Lowest level of a polyomino of 19 squares with free and hard walls

A · · B C
D E F G H
I J K L M
N O P · ·
Q R S · ·

In the union of these 19 unit squares, a particle has the energy ∫|∇ψ|² + ∮αψ², so that ∂ψ/∂n + αψ = 0 on the boundary. Here α = ∞ (hard, ψ = 0) along the bottom of QRS and the left of B; and α = 0 (free, or Neumann) on every other wall. Bound the lowest eigenvalue λ, in the continuum. How does λ respond to a change of one wall?

Bounds are rounded outwards (lower ones down, upper ones up). Gaps come from the printed bounds.

Along a straight run of squares, the energy per unit probability is at least the lowest level of an interval with the same length and end coefficients.

direction | runs | length | α at the ends | level ≥
along x | A | 1 | 0, 0 | 0
along x | BC | 2 | 0, ∞ | 0.616
along x | DEFGH, IJKLM | 5 | 0, 0 | 0
along x | NOP, QRS | 3 | 0, 0 | 0
along y | ADINQ | 5 | 0, ∞ | 0.098
along y | BGL, CHM | 3 | 0, 0 | 0
along y | EJOR, FKPS | 4 | 0, ∞ | 0.154

No square's two runs are cheaper than G's, so slicing gives only λ ≥ 0.

From above, try a piecewise bilinear ψ with these corner values:

20 20  ·  0  4  6
19 17 11  0  5  6
15 14 11  8  7  8
11 10  9  9  8  8
 6  6  5  5  ·  ·
 0  0  0  0  ·  ·

Summed over A to S, ∫|∇ψ|² = (34 + 124 + 16 + 88 + 144 + 454 + 210 + 30 + 102 + 82 + 24 + 12 + 4 + 124 + 102 + 96 + 216 + 184 + 150)/6 = 366 and ∫ψ² = (13012 + 244 + 1000 + 9550 + 6390 + 2236 + 996 + 1536 + 5676 + 4396 + 3090 + 2310 + 2164 + 2512 + 2076 + 1812 + 432 + 364 + 300)/36 = 5008/3. So λ ≤ 549/2504 ≤ 0.2193.

Hersch's method gives each shared edge its own number p, and adds p∫ψ² over that edge to the energy on one side and −p∫ψ² on the other, which changes nothing in total. Each square then separates into intervals with these Robin coefficients at their ends (α at walls), and λ is at least the lowest square's level. The table gives each interval's two coefficients and its ground state, with rounded constants and coordinates measured within the square, and adds up the exact levels, each rounded down.

square | x ends: ground state | y ends: ground state | level ≥
A | (0, 0): 1 | (0.16, 0): cos(0.390(1−y)) | 0.151
B | (∞, −0.4): sin(1.26x) | (−1, 0): cosh(1.20(1−y)) | 1.598 − 1.440 = 0.158
C | (0.4, 0): cos(0.593(1−x)) | (−0.19, 0): cosh(0.450(1−y)) | 0.351 − 0.203 = 0.148
D | (0, 0.13): cos(0.353x) | (0.22, −0.16): cos(0.156y − 0.95) | 0.124 + 0.024 = 0.148
E | (−0.13, 0.13): exp(−0.13x) | (0.18, 0): cos(0.412(1−y)) | −0.017 + 0.169 = 0.152
F | (−0.13, 0.31): cos(0.363x + 0.34) | (0.02, 0): cos(0.141(1−y)) | 0.131 + 0.019 = 0.150
G | (−0.31, −0.16): cosh(0.704(1−x) − 0.23) | (−0.07, 1): cos(0.806y + 0.087) | −0.496 + 0.649 = 0.153
H | (0.16, 0): cos(0.390(1−x)) | (−0.16, 0.19): sinh(0.0199(1−y) + 0.11) | 0.151 − 0.001 = 0.150
I | (0, 0.05): cos(0.222x) | (0.42, −0.22): cos(0.318y − 0.92) | 0.049 + 0.100 = 0.149
J | (−0.05, 0.08): cos(0.160x + 0.30) | (0.38, −0.18): cos(0.351y − 0.82) | 0.025 + 0.123 = 0.148
K | (−0.08, −0.08): cosh(0.403x − 0.20) | (0.38, −0.02): cos(0.560y − 0.60) | −0.163 + 0.313 = 0.150
L | (0.08, 0): cos(0.279(1−x)) | (0, 0.07): cos(0.262y) | 0.077 + 0.068 = 0.145
M | (0, 0): 1 | (0, 0.16): cos(0.390y) | 0.151
N | (0, 0.04): cos(0.199x) | (0.95, −0.42): sin(0.333y + 0.34) | 0.039 + 0.111 = 0.150
O | (−0.04, 0.02): cosh(0.145(1−x) + 0.14) | (0.95, −0.38): sin(0.419y + 0.42) | −0.021 + 0.175 = 0.154
P | (−0.02, 0): cosh(0.142(1−x)) | (0.94, −0.38): sin(0.413y + 0.41) | −0.021 + 0.170 = 0.149
Q | (0, 0.02): cos(0.141x) | (∞, −0.95): sin(0.385y) | 0.019 + 0.148 = 0.167
R | (−0.02, 0.02): exp(−0.02x) | (∞, −0.95): sin(0.385y) | −0.001 + 0.148 = 0.147
S | (−0.02, 0): cosh(0.142(1−x)) | (∞, −0.94): sin(0.422y) | −0.021 + 0.177 = 0.156

Hence λ ≥ 0.145, set by L. Subdividing tightens this. Each row below uses the optimal p on its grid for the lower bound, and Rayleigh–Ritz with piecewise biquadratic functions for the upper one. Graded parts grow as 1:3:5:… from both ends.

parts per side | numbers p | functions | lower | upper | gap/upper | time
1 | 27 | 89 | 0.151 | 0.196 | 23% | 10 ms
2 equal | 130 | 331 | 0.161 | 0.190 | 15% | 20 ms
4 graded | 564 | 1271 | 0.171 | 0.184 | 7.1% | 70 ms
8 graded | 2344 | 4975 | 0.1763 | 0.1818 | 3.0% | 0.3 s
16 graded | 9552 | 19679 | 0.1786 | 0.1810 | 1.3% | 1.4 s

With a single wall changed, the same two methods give these enclosures of λ, for seven of the ten walls.

wall | α | lower | upper
bottom of QRS | ∞ → 0 | 0.0495 | 0.0512
left of B | ∞ → 0 | 0.06721 | 0.06725
top of BC | 0 → ∞ | 0.1959 | 0.1984
top of A | 0 → ∞ | 0.2597 | 0.2650
right of A | 0 → ∞ | 0.2839 | 0.2916
right of CHM | 0 → ∞ | 0.2180 | 0.2199
top of EF | 0 → ∞ | 0.3714 | 0.3736